Critical couplings of the well e^(−r) + 30e^(−8r), from Birman–Schwinger traces

In the continuum in three dimensions, H = −∇² − g v(r) (ħ = 1, mass ½), with v(r) = e^(−r) + 30e^(−8r). Bound states with ℓ = 0 appear at couplings g₁ < g₂ < …. Bound the first two from the sums Tₙ = Σⱼ gⱼ⁻ⁿ, then repeat for v multiplied by e^(−r) and for v multiplied by r.

Bounds are rounded outwards (lower ones down, upper ones up). Percentages come from the printed numbers.

At zero energy the reduced radial function obeys f″ = −g v f. Starting from f(∞) = 1, it is regular when the Jost function D(g) = f(0) vanishes. In f = Σ(−g)ⁿfₙ, with f₀ = 1, each fₙ₊₁ is v fₙ integrated twice from infinity. With D = Σ(−g)ⁿdₙ:

v f₀ = e^(−r) + 30e^(−8r)
f₁ = e^(−r) + 15e^(−8r)/32
d₁ = 1 + 15/32 = 47/32 = 1.46875
v f₁ = e^(−2r) + 975e^(−9r)/32 + 225e^(−16r)/16
f₂ = e^(−2r)/4 + 325e^(−9r)/864 + 225e^(−16r)/4096
d₂ = 1/4 + 325/864 + 225/4096 = 75323/110592 ≈ 0.6810890
v f₂ = e^(−3r)/4 + 6805e^(−10r)/864 + 418025e^(−17r)/36864 + 3375e^(−24r)/2048
f₃ = e^(−3r)/36 + 1361e^(−10r)/17280 + 418025e^(−17r)/10653696 + 375e^(−24r)/131072
d₃ = 1/36 + 1361/17280 + 418025/10653696 + 375/131072 ≈ 0.1486379
d₄ ≈ 0.01865973, d₅ ≈ 0.001515911, d₆ ≈ 0.00008606261

Decimals are shown rounded, and later steps use unrounded values. D is the determinant Π(1 − g/gⱼ) of a positive kernel, so T₁ = d₁, T₂ = d₁T₁ − 2d₂, and so on by Newton's identities:

T₂ = 2209/1024 − 75323/55296 = 43963/55296 ≈ 0.7950485
T₃ = 2066261/1769472 − 3540181/3538944 + 760100801/1704591360 ≈ 0.6132917
T₄ ≈ 0.90077217 − 0.54149880 + 0.21831196 − 0.07463891 ≈ 0.5029464
T₅ ≈ 0.4193437, T₆ ≈ 0.3513930

Positivity means Tₙ^(−1/n) < g₁ < Tₙ₋₁/Tₙ. By Bonferroni's inequalities, the first zero of D cut off at order n is a lower bound for odd n and an upper one for even n. A validated node count gives 1.1906354 < g₁ < 1.1906355, and brackets give each printed bound's relative error, from the middle of that interval.

n | Tₙ^(−1/n) | Tₙ₋₁/Tₙ | zero at order n
1 | 0.68 (43%) | none | 0.68 (43%)
2 | 1.121 (5.8%) | 1.85 (55%) | none
3 | 1.177 (1.1%) | 1.30 (9.2%) | 1.121 (5.8%)
4 | 1.1874 (0.27%) | 1.220 (2.5%) | 1.2004 (0.82%)
5 | 1.18983 (0.068%) | 1.1994 (0.74%) | 1.19000 (0.053%)
6 | 1.19042 (0.018%) | 1.1934 (0.23%) | 1.190668 (0.0027%)

Four traces also define a 2×2 Ritz problem, (T₁ − gT₂)(T₃ − gT₄) = (T₂ − gT₃)², or g² − 10.57730g + 11.31715 = 0. Its roots G₁ ≈ 1.20788 and G₂ ≈ 9.3694 give g₁ ≤ 1.208, 1.7 times closer than T₃/T₄, and g₂ ≤ 9.37. Taking G₂⁻⁴ ≈ 0.000130 out of T₄ raises that trace's bound from 1.187461 to g₁ ≥ 1.187538, which removes 2.4% of its error. Taking G₁⁻² ≈ 0.68541 out of T₂ gives g₂ ≥ 3.02, which is 19% below the node count's g₂ ≈ 3.7232.

For v multiplied by e^(−r):
v f₀ = e^(−2r) + 30e^(−9r)
f₁ = e^(−2r)/4 + 10e^(−9r)/27
d₁ = 1/4 + 10/27 = 67/108 ≈ 0.6203704
v f₁ = e^(−4r)/4 + 425e^(−11r)/54 + 100e^(−18r)/9
f₂ = e^(−4r)/64 + 425e^(−11r)/6534 + 25e^(−18r)/729
d₂ = 1/64 + 425/6534 + 25/729 = 649009/5645376 ≈ 0.1149629
v f₂ = e^(−6r)/64 + 55805e^(−13r)/104544 + 175150e^(−20r)/88209 + 250e^(−27r)/243
f₃ = e^(−6r)/2304 + 55805e^(−13r)/17667936 + 3503e^(−20r)/705672 + 250e^(−27r)/177147
d₃ = 1/2304 + 55805/17667936 + 3503/705672 + 250/177147 ≈ 0.009967894
d₄ ≈ 0.0004961473
T₂ = 4489/11664 − 649009/2822688 = 437329/2822688 ≈ 0.1549335
T₃ = 29301043/304850304 − 43483603/609700608 + 9243772939/309118208256 ≈ 0.05470025
T₄ ≈ 0.033934415 − 0.017811613 + 0.006183786 − 0.001984589 ≈ 0.02032200
Then g² − 26.41411g + 63.47432 = 0, so 2.6486 ≤ g₁ ≤ 2.674 and, from T₂, 8.1 ≤ g₂ ≤ 23.8.

For v multiplied by r:
v f₀ = r e^(−r) + 30r e^(−8r)
f₁ = (2 + r)e^(−r) + (15/128 + 15r/32)e^(−8r)
d₁ = 2 + 15/128 = 271/128 ≈ 2.117188
v f₁ = (2r + r²)e^(−2r) + (7695r/128 + 975r²/32)e^(−9r) + (225r/64 + 225r²/16)e^(−16r)
f₂ = (7/8 + r + r²/4)e^(−2r) + (8995/46656 + 28285r/31104 + 325r²/864)e^(−9r) + (1575/524288 + 225r/8192 + 225r²/4096)e^(−16r)
d₂ = 7/8 + 8995/46656 + 1575/524288 ≈ 1.070798
d₃ ≈ 0.2414438, d₄ ≈ 0.03073405
T₂ = 73441/16384 − 409265423/191102976 ≈ 2.340887
T₃ ≈ 4.956096 − 2.267080 + 0.724331 ≈ 3.413347
T₄ ≈ 7.2266955 − 2.5066170 + 0.5111819 − 0.1229362 ≈ 5.108324
Then g² − 9.199923g + 5.689076 = 0, so 0.66517 ≤ g₁ ≤ 0.6667 and, from T₂, 3.31 ≤ g₂ ≤ 8.54.

In these two cases node counts give g₁ ≈ 2.6519 and 0.66530, and g₂ ≈ 10.074 and 3.9677, so g₂/g₁ goes from 3.13 to 3.80 and 5.96. Bargmann's 1/T₁ now falls short of g₁ by 39% and 29%, and T₂^(−1/2) by 4.2% and 1.8%.